A two-dimensional exciton near a dielectric interface

At the distance d = 3 begins a medium with 1/9 times the permittivity, so v = 1/r + 0.8/√(r² + 36). In excitonic units the relative motion in the continuum plane has H = −½∇² + V, with V = −v. Enclose E, the lowest level with angular momentum m = 2.

Bounds are rounded outwards (lower ones down, upper ones up), and coefficients so as to lower each tangent and raise the parabola. Gaps and percentages come from the printed numbers.

On radial functions, with measure r dr, H = −½(d²/dr² + (1/r)d/dr) + 2/r² + V. Near 0, v ≈ 1/r + 2/15, and far out v ≈ 1.8/r − 14.4/r³. Since V ≥ −1.8/r, the Coulomb level with no nodes, n = 5/2, gives E ≥ −1.8²/(2·2.5²) = −162/625. V is convex in 1/r, so it lies above its tangent at r = 5.2, −0.0576 − 1.225/r. Hence E ≥ −0.0576 − 1.225²/(2·2.5²) ≥ −0.1777. V is concave in r², so it lies below the parabola −0.3375 + 0.002213r² that touches at r = 6.7. Its frequency is ω = √0.004426, so E ≤ −0.3375 + 3ω ≤ −0.1379.

The positive function ψ = r² (r + 6.2)^(1.116) exp(−0.58r) has
  Hψ/ψ = V − 0.1682 + 1/r + 1.09728/(r + 6.2) − 0.064728/(r + 6.2)².
Interval arithmetic shows that this exceeds −0.174 everywhere, so by Barta's theorem E does too.
Some values, each from the unrounded v:
r | r·v | V | tangent | parabola | Hψ/ψ
0.2 | 1.03 | −5.13 | −6.18 | −0.337 | −0.132
0.6 | 1.08 | −1.80 | −2.10 | −0.337 | −0.141
2 | 1.25 | −0.626 | −0.670 | −0.329 | −0.162
3 | 1.36 | −0.453 | −0.466 | −0.318 | −0.169
5 | 1.51 | −0.302 | −0.303 | −0.282 | −0.173
6 | 1.57 | −0.261 | −0.262 | −0.258 | −0.173
9 | 1.67 | −0.185 | −0.194 | −0.158 | −0.170
20 | 1.77 | −0.0883 | −0.119 | 0.548 | −0.165
30 | 1.78 | −0.0595 | −0.0984 | 1.65 | −0.164

Temple's E ≥ ⟨H⟩ − variance/(ρ − ⟨H⟩) needs a floor ρ under all but one level of m = 2. The tangent at r = 8.6, with n = 7/2, gives −0.025 − 1.442²/(2·3.5²) ≥ −0.1099. That is used as ρ. The trial φ = r² (1 + 0.16r)exp(−0.56r) has Hφ = r² (−0.0032 − 0.025088r)exp(−0.56r) + (V + 1/r)φ, so ⟨H⟩ ≈ 0.1138 − 0.2850 = −0.1712, the first term being kinetic, with variance 9.08e-6. Subtracting 9.08e-6/0.0613 gives E ≥ −0.1714.

Lehmann's and Ritz's bounds from r² (1 + (α − 0.4)r)exp(−αr), with a geometric sequence of α chosen afresh in each row. The moments (uncertified) are Ritz's, and the variance is that of the mixture with the highest Temple bound. Gaps are relative to the binding at the best upper bound.
functions | first α | ratio | ⟨r⟩ | ⟨v⟩ | variance | lower | upper | gap/binding | seconds, given the α
1 | 0.56 | – | 6.21 | 0.285 | 9.1e-6 | −0.17139 | −0.17124 | 8.8e-4 | 0.008
2 | 0.63 | 1.2 | 6.01 | 0.291 | 4.3e-6 | −0.171352 | −0.171306 | 2.7e-4 | 0.008
3 | 0.46 | 1.3 | 6.06 | 0.290 | 1.6e-8 | −0.17133357 | −0.17133335 | 1.3e-6 | 0.01
5 | 0.5 | 1.2 | 6.06 | 0.290 | 9.5e-10 | −0.171333413 | −0.171333401 | 7.0e-8 | 0.01

So −0.171333413 ≤ E ≤ −0.171333401. Half of the variance comes from r < 9.0 with one function, and from r < 16 with 5. Relative to the binding energy, the earlier lower bounds fall short of the best upper one by 51% (Coulomb), 3.7% (tangent) and 1.6% (Barta).

Some low levels:
m, level | tangent | parabola | lower | upper
0, 1 | −2.138 | −0.631 | −2.13266 | −2.13265
1, 1 | −0.3476 | −0.2375 | −0.34126 | −0.34125
0, 2 | −0.3476 | −0.1379 | −0.33757 | −0.33756
2, 1 | −0.1777 | −0.1379 | −0.17134 | −0.17133
1, 2 | −0.1777 | −0.0886 | −0.16211 | −0.16210
0, 3 | −0.1777 | −0.0605 | −0.15905 | −0.15904
So 2p lies at least 0.00368 below 2s, with which 1/r makes it degenerate. The first two s levels' upper bounds give binding energies in the ratio 6.3, against 9 for 1/r.